Cluster expansion of a lattice gas on the star lattice: how to share the energy among clusters

The infinite star lattice has sites (0,−5), (−5,0), (5,0), (3,1), (1,3), (0,5), repeated with periods (4,4) and (−4,8), with metric R² = x² + xy + y². Each site has an occupation n = 0 or 1, and H = Σ V nᵢnⱼ + Σ W nᵢnⱼnₖ − Σ μ nᵢ, counting each pair once, with couplings labelled by symmetry class. W acts on every image of the equilateral triangle (4,−1), (5,0), (3,1) (1/3 per site).

class | R² | example | pairs per site
1 | 3 | (5,0) to (3,1) | 1
2 | 4 | (3,1) to (1,3) | 1/2
3 | 13 | (5,0) to (1,3) | 2

Bound the ground-state energy per site, E₀, for (V₁, V₂, V₃, W, μ) = (6, 3, 1, 1, 5), (−6, 3, 2, −2, 3) and (5, 1, 2, 1, 4).

With spatial averages θ = ⟨n⟩, P = ⟨nᵢnⱼ⟩ and T = ⟨nᵢnⱼnₖ⟩, the energy per site is E = V₁P₁ + (1/2)V₂P₂ + 2V₃P₃ + (1/3)WT − μθ. If a cluster's energy ε averages to E over its symmetry images, then E₀ ≥ min ε. Equal shares divide each coefficient by the number of such terms in the cluster. Optimized shares, from a linear program, move weight between terms that are congruent under the lattice's symmetries. Consistent marginals also allow differences of congruent products that are not in H, which average to zero too. Every bound is checked exactly on all states. The clusters need not be nested, and a site's letter also stands for its value.

sites | cluster | terms in θ, P₁, P₂, P₃, T | states up to symmetry
6 | a (4,−3), b (4,−1), c (5,0), d (7,0), e (3,1), f (1,3) | 6, 3, 3, 6, 1 | 20
7 | a (4,−1), b (5,0), c (7,0), d (3,1), e (8,1), f (1,3), g (0,5) | 7, 5, 2, 6, 1 | 72
10 | a (4,−3), b (4,−1), c (5,0), d (7,0), e (3,1), f (1,3), g (−3,4), k (−1,4), l (0,5), m (0,7) | 10, 6, 5, 12, 2 | 288
12 | a (5,−5), b (3,−4), c (4,−3), d (4,−1), e (9,−1), f (5,0), g (7,0), k (3,1), l (8,1), m (1,3), o (−1,4), p (0,5) | 12, 12, 3, 12, 4 | 752

The 6-site cluster can be checked by hand. The table below lists its states up to symmetry, with their sums of the terms in θ, P₁, P₂, P₃, T, and their energies.
For (6, 3, 1, 1, 5), equal shares for (θ, P₁, P₂, P₃, T) are (−5/6, 2, 1/2, 1/3, 1/3), which gives ε₁ ≥ −5/2. Adding (1/2)(a + d + f) − (1/2)(b + c + e), which averages to 0, gives ε₁′ ≥ −4/3.
For (−6, 3, 2, −2, 3), equal shares are (−1/2, −2, 1/2, 2/3, −2/3), which gives ε₂ ≥ −49/6. Adding −(10/9)(a + d + f) + (10/9)(b + c + e), which averages to 0, gives ε₂′ ≥ −29/6.
For (5, 1, 2, 1, 4), equal shares are (−2/3, 5/3, 1/6, 2/3, 1/3), which gives ε₃ ≥ −2. Adding (5/18)(a + d + f) − (5/18)(b + c + e), which averages to 0, gives ε₃′ ≥ −7/6.

abcdef | sums of its terms | 6ε₁ | 6ε₁′ | 6ε₂ | 18ε₂′ | 6ε₃ | 18ε₃′
000000 | 0, 0, 0, 0, 0 | 0 | 0 | 0 | 0 | 0 | 0
000001 | 1, 0, 0, 0, 0 | −5 | −2 | −3 | −29 | −4 | −7
000010 | 1, 0, 0, 0, 0 | −5 | −8 | −3 | 11 | −4 | −17
000011 | 2, 0, 1, 0, 0 | −7 | −7 | −3 | −9 | −7 | −21
000101 | 2, 0, 0, 0, 0 | −10 | −4 | −6 | −58 | −8 | −14
000110 | 2, 0, 0, 1, 0 | −8 | −8 | −2 | −6 | −4 | −12
000111 | 3, 0, 1, 1, 0 | −10 | −7 | −2 | −26 | −7 | −16
001010 | 2, 1, 0, 0, 0 | 2 | −4 | −18 | −14 | 2 | −4
001011 | 3, 1, 1, 1, 0 | 2 | −1 | −14 | −22 | 3 | 4
001111 | 4, 1, 2, 2, 0 | 2 | 2 | −10 | −30 | 4 | 12
010101 | 3, 0, 0, 2, 0 | −11 | −8 | −1 | −23 | −4 | −7
010110 | 3, 1, 0, 2, 0 | 1 | −2 | −13 | −19 | 6 | 13
010111 | 4, 1, 1, 3, 0 | 1 | 1 | −9 | −27 | 7 | 21
011010 | 3, 3, 0, 0, 1 | 23 | 14 | −49 | −87 | 20 | 45
011011 | 4, 3, 1, 2, 1 | 25 | 19 | −41 | −83 | 25 | 65
011111 | 5, 3, 2, 4, 1 | 27 | 24 | −33 | −79 | 30 | 85
100101 | 3, 0, 0, 0, 0 | −15 | −6 | −9 | −87 | −12 | −21
100111 | 4, 0, 1, 2, 0 | −13 | −7 | −1 | −43 | −7 | −11
101111 | 5, 1, 2, 4, 0 | 1 | 4 | −5 | −35 | 8 | 29
111111 | 6, 3, 3, 6, 1 | 29 | 29 | −25 | −75 | 35 | 105

For (6, 3, 1, 1, 5), take particles only where x ≡ 1 mod 4 (6-site cell). Its moments (θ, P₁, P₂, P₃, T) are (1/3, 0, 0, 1/6, 0), so E₀ ≤ −4/3. The table gives a lowest state of each cluster under equal shares, and its lower bounds. Gaps, in brackets, are relative to the ordering energy (a uniformly random configuration’s energy minus this one’s), −1/12 + 4/3 = 5/4. Consistent marginals gain nothing over optimized shares on these clusters.

sites | lowest state | equal | optimized
6 | 100101 | −5/2 (93%) | −4/3
7 | 1000101 | −15/7 (65%) | −4/3
10 | 1001011001 | −13/6 (67%) | −4/3
12 | 010000011001 | −3/2 (13%) | −4/3

So E₀ = −4/3. On 6 sites equal shares pick 100101, which, averaged over the cluster's symmetries, gives ⟨b⟩ = 0 but ⟨a⟩ = 1, although these are congruent.

For (−6, 3, 2, −2, 3), take particles only where x − y ≡ 2 mod 3 (6-site cell). Its moments are (1/2, 1/2, 0, 0, 1/2), so E₀ ≤ −29/6. Gaps, in brackets, are relative to the ordering energy, −41/24 + 29/6 = 25/8. Consistent marginals gain nothing over optimized shares on these clusters.

sites | lowest state | equal | optimized
6 | 011010 | −49/6 (107%) | −29/6
7 | 1101000 | −583/105 (23%) | −29/6
10 | 0110110110 | −41/6 (64%) | −29/6
12 | 111010101111 | −29/4 (77%) | −29/6

So E₀ = −29/6.

For (5, 1, 2, 1, 4), take particles only where x ≡ 0 mod 2 (6-site cell). Its moments are (1/3, 0, 1/3, 0, 0), so E₀ ≤ −7/6. Gaps, in brackets, are relative to the ordering energy, 5/12 + 7/6 = 19/12. Consistent marginals gain nothing over optimized shares on these clusters. An entry “same” repeats the bound to its left.

sites | lowest state | equal | optimized
6 | 100101 | −2 (53%) | −7/6
7 | 1000101 | −12/7 (35%) | −7/6
10 | 1001001001 | −8/5 (27%) | −7/6
12 | 001100001001 | −7/6 | same

So E₀ = −7/6.

The linear programs for the two largest clusters took 0.1 s on 10 sites and 0.2 s on 12 sites.